Hydrogen in a hard sphere with a magnetic field

In atomic units and without spin, H = ½(p + A)² − 1/r, with A = (−y, x, 0), in the continuum ball r < 3, with ψ = 0 at its wall. Enclose E, the lowest level with L_z = −2 and odd parity in z. Levels are counted within that sector.

Bounds are rounded outwards (lower ones and floors down, upper ones up). Gaps come from the printed numbers.

Split off U = 0.5(x² + y²), which is at least 0 in the ball. The rest, including L_z, separates, and local energies bound its first levels:
level | orbital | at least
1 | 4f | 0.203
2 | 6h | 2.398
3 | 5f | 3.405
4 | 8k | 5.109

Try f = r³(3 − r)Y(3, −2), where Y(ℓ, m) are normalized spherical harmonics with Condon–Shortley signs.
  (x² + y²)Y(3, −2) = r²[(2/3)Y(3, −2) − (2√11/33)Y(5, −2)], and ⟨r²⟩ = 135/26.
With ⟨½p²⟩ = 55/18 and ⟨1/r⟩ = 11/24, E ≤ 55/18 − 11/24 − 2 + 45/26 ≤ 2.328, and the variance is 6.896. Temple's bound E ≥ ⟨H⟩ − variance/(ρ − ⟨H⟩) needs a floor ρ under level 2 but above ⟨H⟩, and 2.398 is one.

To raise it, replace U by sU, so that every level rises with s. A floor ρ for one level then stays valid at larger s. There, each negative root of (H − ρ)v = μ(H − ρ)²v in a basis gives a floor ρ + 1/μ for one of the levels below (Lehmann). With 56 polynomials, and each s chosen beforehand from their Ritz values:
s | floor used | new floors, from level 1 | seconds, given the matrices
1 | 5.109 for level 4 | 1.474, 3.653, 4.643 | 0.004
With ρ = 3.653 as the floor for level 2, the single function f gives about 2.3280 − 6.896/1.325, so E ≥ −2.9. Four orthogonal functions, each normalized, do better:
function | row of H | row of H² | coefficient
r³(3 − r)Y(3, −2) | 2.328, 1.874, −0.545, 0 | 12.316, 29.576, −4.682, −3.002 | 15
r³(3 − r)(r − 9/4)Y(3, −2) | 1.874, 6.421, −0.283, −0.429 | 29.576, 99.992, −6.062, −10.702 | −4
r⁵(3 − r)Y(5, −2) | −0.545, −0.283, 5.115, 3.180 | −4.682, −6.062, 50.797, 105.385 | 3
r⁵(3 − r)(r − 39/16)Y(5, −2) | 0, −0.429, 3.180, 11.806 | −3.002, −10.702, 105.385, 342.589 | −1
That mixture has ⟨H⟩ ≈ 394.727/251 ≈ 1.573, ⟨H²⟩ ≈ 717.856/251 ≈ 2.860 and variance 0.386, so 1.38 ≤ E ≤ 1.58.

Lehmann's lower bound is Temple's for the best mixture. Here it and Ritz's upper bound use polynomials in r, x, y and z that vanish at the wall, and Δ ≈ 2.18 is the distance to level 2.
degree | functions | Lehmann from 2.398 | Lehmann from 3.653 | Ritz | gap/Δ | seconds, given the matrices
4 | 1 | −97 | −2.9 | 2.4 | 2.4 | 0.004
5 | 2 | 0.85 | 1.35 | 1.60 | 0.11 | 0.004
6 | 4 | 1.35 | 1.465 | 1.511 | 0.021 | 0.004
7 | 6 | 1.430 | 1.467 | 1.480 | 0.0060 | 0.004
8 | 9 | 1.4666 | 1.4736 | 1.4750 | 6.4e-4 | 0.004
10 | 16 | 1.47384 | 1.474003 | 1.474023 | 9.2e-6 | 0.005
12 | 25 | 1.4740113 | 1.47401249 | 1.47401308 | 2.7e-7 | 0.006

The best function has ⟨x² + y²⟩ ≈ 2.26 (f has 3.46), and its largest weights are 0.9660 on Y(3, −2), 0.0335 on Y(5, −2), 4.3e-4 on Y(7, −2) and 2.6e-6 on Y(9, −2) (uncertified).

Scaling the applied field:
factor | steps in s | level 2's floor before | after | lower | upper
0.1 | 0 | 4.198 | 4.198 | 2.01791 | 2.01792
0.3 | 0 | 3.798 | 3.798 | 1.73073 | 1.73074
0.7 | 1 | 2.998 | 3.651 | 1.46331 | 1.46332
1 | 1 | 2.398 | 3.653 | 1.47401 | 1.47402
1.3 | 2 | 1.798 | 3.748 | 1.60109 | 1.60110